Hydrogen in a spherical cavity with a harmonic potential and a Robin wall: Temple and Lehmann bounds

In atomic units, H = −½∇² − 1/r + 0.005r² acts in the 3D continuum region r < 4, with ∂ψ/∂r = −½ψ at r = 4. Enclose E, the second level with ℓ = 3. Levels are counted within that sector.

Bounds, including intermediate ones, are rounded outwards (lower ones down, upper ones up). Gaps and percentages come from the printed numbers.

If E < ρ ≤ E₃, the third level, then (H − E)(H − ρ) ≥ 0. That gives Temple's E ≥ ⟨H⟩ − variance/(ρ − ⟨H⟩) whenever ⟨H⟩ < ρ. A polynomial with two nodes whose local energy Hψ/ψ is proved to exceed 4.14 shows that E₃ does too. Rounding down, take ρ = 4.1.

Put r = 4x and write the radial function as r³ f(x). On 0 < x < 1,
  Hf = [−25x f″ − 200f′ − (200 − 64x³)f]/(800x).
The measure is x⁸ dx, and f needs f′(1) = −5f(1). The first three basis functions are
  f₁ = 6 − 5x,  Hf₁ = −(1/4)/x + 5/4 + (12/25)x² − (2/5)x³
  f₂ = 7x − 6x²,  Hf₂ = −(7/4)/x + 13/8 + (3/2)x + (14/25)x³ − (12/25)x⁴
  f₃ = 8x² − 7x³,  Hf₃ = −9/2 + (73/16)x + (7/4)x² + (16/25)x⁴ − (14/25)x⁵
i, j | ⟨fᵢ, fⱼ⟩ | ⟨fᵢ, Hfⱼ⟩ | ⟨Hfᵢ, Hfⱼ⟩
1, 1 | 3/11 | 90289/514800 | 6451229/51480000
1, 2 | 27/110 | 294131/1801800 | ≈0.130392851
2, 2 | 32/143 | 406973/2574000 | ≈0.149395482
1, 3 | 191/858 | 61059/400400 | ≈0.134512988
2, 3 | 8/39 | 87237/572000 | ≈0.165012424
3, 3 | 37/195 | 734421/4862000 | ≈0.191648235

The 2×2 secular equation ε² − 2.852649ε + 1.383714 ≈ 0 has roots 0.61968 and 2.2330 (rounded up), so E ≤ 2.2330. Lehmann's vector, which maximizes the Temple bound, is near
  f = 8f₁ − 9f₂ = 48 − 103x + 54x²,
  Hf = (55/4)/x − 37/8 − (27/2)x + (96/25)x² − (206/25)x³ + (108/25)x⁴,
with ⟨H⟩ ≈ 2.2327 and variance 0.7377. Subtracting 0.7377/1.867 ≈ 0.3951 gives E ≥ 1.837.
The 3×3 secular equation ε³ − 7.42529ε² + 13.9946ε − 6.05871 ≈ 0 has roots 0.61967, 2.0606 and 4.7452 (rounded up), so E ≤ 2.0606. Lehmann's vector is near
  f = 47f₁ − 87f₂ + 38f₃ = 282 − 844x + 826x² − 266x³,
  Hf = (281/2)/x − 2029/8 + (343/8)x + (4453/50)x² − (1688/25)x³ + (1652/25)x⁴ − (532/25)x⁵,
with ⟨H⟩ ≈ 2.06048 and variance 0.01525. Subtracting 0.01525/2.040 ≈ 0.00748 gives E ≥ 2.05300.

More polynomials close the gap, which is given relative to Δ = E₃ − E ≈ 2.09:
functions | Ritz upper | Temple with Ritz's vector | Lehmann lower | gap/Δ | seconds
2 | 2.24 | 1.83 | 1.83 | 0.20 | 0.002
3 | 2.0606 | 2.0530 | 2.0530 | 0.0036 | 0.003
4 | 2.0592 | 2.0506 | 2.0540 | 0.0025 | 0.005
5 | 2.057662 | 2.057614 | 2.057629 | 1.6e-5 | 0.006
7 | 2.05765820 | 2.05765793 | 2.05765804 | 7.7e-8 | 0.008

At ρ = 4.1, raising the lower bound from 2.0530 to 2.05765804 closes 61% of the 3-function gap.

Local-energy bounds on the same level with ∂ψ/∂r = −σψ at r = 4:
σ | lower | upper
0 | 1.9088 | 1.9089
0.2 | 1.9691 | 1.9692
2 | 2.3944 | 2.3945
∞ (ψ = 0) | 2.9542 | 2.9543